The ground-state spin of Fe₆ as a sulfide-bridged prismane

Sites 1, 4 are Fe³⁺ (s = 5/2); sites 2, 3, 5, 6 are Fe²⁺ (s = 2). H = Σ J Sᵢ·Sⱼ over 12 bonds (model values, cm⁻¹):
J = 250 on 1–2, 1–6, 3–4, 4–5
J = 150 on 1–3, 1–5, 2–4, 4–6
J = 100 on 2–6, 3–5
J = 50 on 2–3, 5–6
Without diagonalizing, which total spin from 0 to 13 has the least energy E(S)? M is the total Sᶻ.

Bounds are rounded outwards (lower ones down, upper ones up). Differences and the percentage come from the printed bounds.

Lieb–Mattis fails on the loop 1–2–3–1, with its 3 antiferromagnetic bonds. A best collinear state turns 2, 3, 5, 6 down and frustrates 2–3, 2–6, 3–5, 5–6, for an energy −9200 + 2×1200 = −6800 and |M| = 3.

S(A) sums the spins on the sites A, and a ⊗ b → c gives the sizes of two spins and of their sum. In a coupled state Sᵢ acts as gᵢS(A) (projection theorem), with g = 1 at first. Joining A to B adds the energy K times the product S(A)·S(B), where K = Σ J gᵢgⱼ over the bonds between them:
  Align S(1,4) to 5: g = 1/2.
  Align S(2,3,5,6) to 8: g = 1/4, inner bonds 2×50×4 + 2×100×4 = 1200.
  S(1,4) with S(2,3,5,6), 5 ⊗ 8 → 3: product (12 − 30 − 72)/2 = −45, K = 4×250×(1/4)×(1/2) + 4×150×(1/4)×(1/2) = 200, energy −9000.
So min E ≤ 1200 − 9000 = −7800, with S = 3. A matrix-product state certifies E(3) ≤ −7848. Any sector with a lower bound above that is out.

Split H − 875M into solvable pieces, whose minima add up to a lower bound. M′ is a piece's own M:
  12.5 S(1,2,3)² − 62.5M′ is least at spin 3/2: 12.5×3.75 − 62.5×(3/2) = −46.875; likewise S(1,5,6)², S(2,3,4)² and S(4,5,6)²
  50 S(1,2,6)² − 250M′ is least at spin 3/2: 50×3.75 − 250×(3/2) = −187.5; likewise S(3,4,5)²
  125 S(1,4)·S(2,3,5,6) − 500M′ is least at 5 ⊗ 8 → 3: 125×(−45) − 500×3 = −7125
Bonds in several pieces get their full J: 125 + 100 + 25 = 250 on 1–2; 125 + 25 = 150 on 1–3; 2×25 = 50 on 2–3 (and bonds equivalent by symmetry). The pieces' fields total 500 + 250 + 2×62.5 = 875 on every site. Subtract the squares' s(s+1) terms, 3112.5. The sum is −4×46.875 − 2×187.5 − 7125 − 3112.5 = −10800, so at M = S, E(S) ≥ −10800 + 875S. That reaches −7848 at S ≈ 3.37, and excludes S ≥ 4.

A moment bound minimizes ⟨H⟩ requiring only ⟨O†O⟩ ≥ 0 for spin polynomials O of a given degree (at degree 3, scalars and vectors on connected sites), and that S² acts as S(S+1) in the moments used. Optimality adds two facts about a sector's lowest state: ⟨[H, Sᵢ·Sⱼ×Sₖ]⟩ = 0, and ⟨[O, [H, O]]⟩ ≥ 0 for O = Σ c Sᵢ·Sⱼ. Certified bounds on E(S) (costs are for S = 3), with a dash where one wasn't run:
S | multiplets | degree 1 (6 moments, <0.1 s) ≥ | degree 2 (45, <0.1 s) ≥ | + optimality (45, <0.1 s) ≥ | + degree 3 (228, 2 s) ≥ | trial ≤
0 | 75 | −7487.6 | −6436.5 | – | – | –
1 | 211 | −8458.4 | −6981.5 | – | – | –
2 | 311 | −9074.0 | −7453.4 | −7452.9 | −7444.8 | −7444.7
3 | 363 | −9599.3 | −7849.3 | −7849.1 | −7848.1 | −7848.0
4 | 365 | −9300.1 | −7049.1 | −7048.1 | −7043.2 | −7043.0
The spins not listed are already excluded.

Degree 1 removes S = 0; degree 2 removes S = 1 and 2. E(3) is enclosed to 0.1 cm⁻¹ (0.0013% of 7848). So the ground state has S = 3, as the collinear state suggests. The lowest level of another spin lies between −7444.8 + 7848 = 403.2 and −7444.7 + 7848.1 = 403.4 cm⁻¹ higher.

Uncertified mean ⟨Sᶻᵢ⟩ at M = S = 3 in the last relaxation (trial state in brackets): −1.87 (−1.87) on {1,4}, 1.68 (1.68) on {2,3,5,6}. Over all sites they add up to M, apart from rounding.